Bounds on the magnetization curve of the spin-1/2 Heisenberg antiferromagnet on the square-kagome lattice with the short diagonals of its octagons, J = (1, 1, 1, 1)

Spins 1/2 sit on the infinite square-kagome lattice with the short diagonals of its octagons. Its 2D cell has six sites (A1, A2, B1 to B4), and B2(1,0) is B2 shifted by (1,0) cells. Each cell's 20 bonds form four symmetry classes:
class 1, J₁ = 1: A1–B1, A1–B2, A1–B3, A1–B4, A2–B1, A2–B2(1,0), A2–B3(1,−1), A2–B4(0,−1) (making a connected net)
class 2, J₂ = 1: B1–B2, B1–B4(0,−1), B2–B3(0,−1), B3–B4 (making squares)
class 3, J₃ = 1: A1–A2, A1–A2(−1,0), A1–A2(0,1), A1–A2(−1,1) (short diagonals, making a connected net)
class 4, J₄ = 1: B1–B2(1,0), B1–B4, B2–B3, B3–B4(−1,0) (short diagonals, making squares)
H = Σ J Sᵢ·Sⱼ − h Σ Sᶻᵢ counts each bond once, with ħ = 1. Bound the ground-state energy per site e at every h ≥ 0, and the field h* at which all spins become polarized.

Decimal bounds and ranges are rounded outwards (lower ends down, upper ends up). Gaps come from the rounded bounds.

Let c₁, c₂, c₃, c₄ be the mean of ⟨S·S⟩ over each class, and m that of ⟨Sᶻ⟩, which by site letter is m = (1/3)m(A) + (2/3)m(B). Then e = (4/3)c₁ + (2/3)c₂ + (2/3)c₃ + (2/3)c₄ − hm. A piece with total spin T has Tᶻ ≤ T, so any rising line under its levels, plotted against T, is an operator inequality in Tᶻ. Averaged over the piece's symmetry copies, it holds for these means in any state. S₁, S₂, … are a piece's spins as listed, and a sum of spins shares its letter with its quantum number.

The bond A1–B1 has levels −3/4, 1/4 at T = 0, 1, so c₁ ≥ max[−3/4, m(A) + m(B) − 3/4].
The bond B1–B2 likewise gives c₂ ≥ max[−3/4, 2m(B) − 3/4].
The bond A1–A2 likewise gives c₃ ≥ max[−3/4, 2m(A) − 3/4].
The bond B1–B2(1,0) likewise gives c₄ ≥ max[−3/4, 2m(B) − 3/4].
(a) On the square pyramid {A1, B1, B3, B2, B4}, K = S₂+S₃, L = S₄+S₅ and T = S₁+K+L give S₁·K + S₁·L + K·L = (1/2)T(T+1) − (1/2)L(L+1) − (1/2)K(K+1) − 3/8. Its lowest level for each T is −2, −1/2, 2 at T = 1/2, 3/2, 5/2, and Tᶻ averages to m(A) + 4m(B). So
  4c₁ + 2c₂ + 2c₄ ≥ max[−2, (3/2)m(A) + 6m(B) − 11/4, (5/2)m(A) + 10m(B) − 17/4].
(b) On the four-arm star {A1, A2, A2(−1,0), A2(0,1), A2(−1,1)}, K = S₂+S₃+S₄+S₅ and T = S₁+K give S₁·K = (1/2)T(T+1) − (1/2)K(K+1) − 3/8. Its lowest level for each T is −1, −3/2, 1 at T = 1/2, 3/2, 5/2, and Tᶻ averages to 5m(A). So
  4c₃ ≥ max[−3/2, (25/2)m(A) − 21/4].

Minimizing e under these, with c₁ ≤ 1/4, c₂ ≤ 1/4, c₃ ≤ 1/4, c₄ ≤ 1/4, |m(A)| ≤ 1/2 and |m(B)| ≤ 1/2, gives a broken line:
h | optimal c₁, c₂, c₃, c₄ | optimal m(A), m(B) | e ≥
0 to 3 | 3/32, −19/32, −3/8, −19/32 | 3/16, 5/64 | −11/12 − (11/96)h
3 to 5 | −1/32, −3/32, −3/8, −3/32 | 3/16, 21/64 | −5/12 − (9/32)h
5 to 13/2 | 7/128, 1/4, −3/8, 1/4 | 3/16, 1/2 | 5/32 − (19/48)h
above 13/2 | 1/4, 1/4, 1/4, 1/4 | 1/2, 1/2 | 5/6 − (1/2)h
As e is concave in h, and its slope is at least −1/2, only the corners need proof, each by a positive combination of the inequalities:
  h = 0: e = (2/3)(2c₁ + c₂ + c₄) + (2/3)c₃ ≥ −2/3 − 1/4 = −11/12
  h = 3: e = (1/4)(c₃ − 2m(A)) + (1/6)(8c₁ + 4c₂ + 4c₄ − 3m(A) − 12m(B)) + (5/12)c₃ ≥ −3/16 − 11/12 − 5/32 = −121/96
  h = 5: e = (5/12)(c₃ − 2m(A)) + (1/6)(8c₁ + 4c₂ + 4c₄ − 5m(A) − 20m(B)) + (1/4)c₃ ≥ −5/16 − 17/12 − 3/32 = −175/96
  h = 13/2: e = (−m(B)) + (2/3)(c₃ − 2m(A)) + (1/6)(8c₁ + 4c₂ + 4c₄ − 5m(A) − 20m(B)) ≥ −1/2 − 1/2 − 17/12 = −29/12

Trial states give upper bounds. In the cone state the spins have azimuth 0° at A1, 180° at A2, 0° at B1, 180° at B2, 0° at B3, 180° at B4 in every cell, and one polar angle θ. So e ≤ −(1/2) sin²θ + (5/6) cos²θ − (1/2)h cos θ, which is least at cos θ = (3/16)h, up to 1.
State 1 has A1, B1 and B3 down and the rest up: c₁ = 0, c₂ = −1/4, c₃ = −1/4, c₄ = −1/4 and m = 0, so e ≤ −1/2.
State 2 has all spins up: c₁ = 1/4, c₂ = 1/4, c₃ = 1/4, c₄ = 1/4 and m = 1/2, so e ≤ 5/6 − (1/2)h.

The pieces are added one at a time below. Gaps are relative to 0.500, the size of the trial energy at h = 0. The last column is what the inequalities allow once e is at most the trial energy, before that is rounded.
h | e ≥ from bonds | with (a) | with (b) | e ≤ | gap | m over its saturated value
0 | −2.500 | −1.167 | −0.917 | −0.500 (state 1) | 83% | ≤ 0.51
1 | −2.500 | −1.250 | −1.032 | −0.546 (cone) | 97% | ≤ 0.64
2 | −2.500 | −1.334 | −1.146 | −0.687 (cone) | 92% | ≤ 0.76
3 | −2.500 | −1.417 | −1.261 | −0.921 (cone) | 68% | ≤ 0.86
4 | −2.500 | −1.667 | −1.542 | −1.250 (cone) | 58% | 0.16 to 0.94
5 | −2.500 | −1.917 | −1.823 | −1.671 (cone) | 30% | 0.41 to 1.00
6 | −2.500 | −2.250 | −2.219 | −2.166 (state 2) | 11% | 0.68 to 1.00

Above h = 13/2 the lower bound equals the polarized state's energy, so h* ≤ 13/2. The cone is lower than that state up to h = 16/3. Small tilts εu, with u = −1, 1, 0, 0, 0, 0 on A1, A2, B1, B2, B3, B4, do better. As Σ(uᵢ − uⱼ)² is 8, 0, 16 and 0 by class, they change a cell's energy by ε²/2 times hΣSᵢuᵢ² − ΣJSᵢSⱼ(uᵢ − uⱼ)² = h − 6, which is negative for h < 6. So 6.000 ≤ h* ≤ 6.500.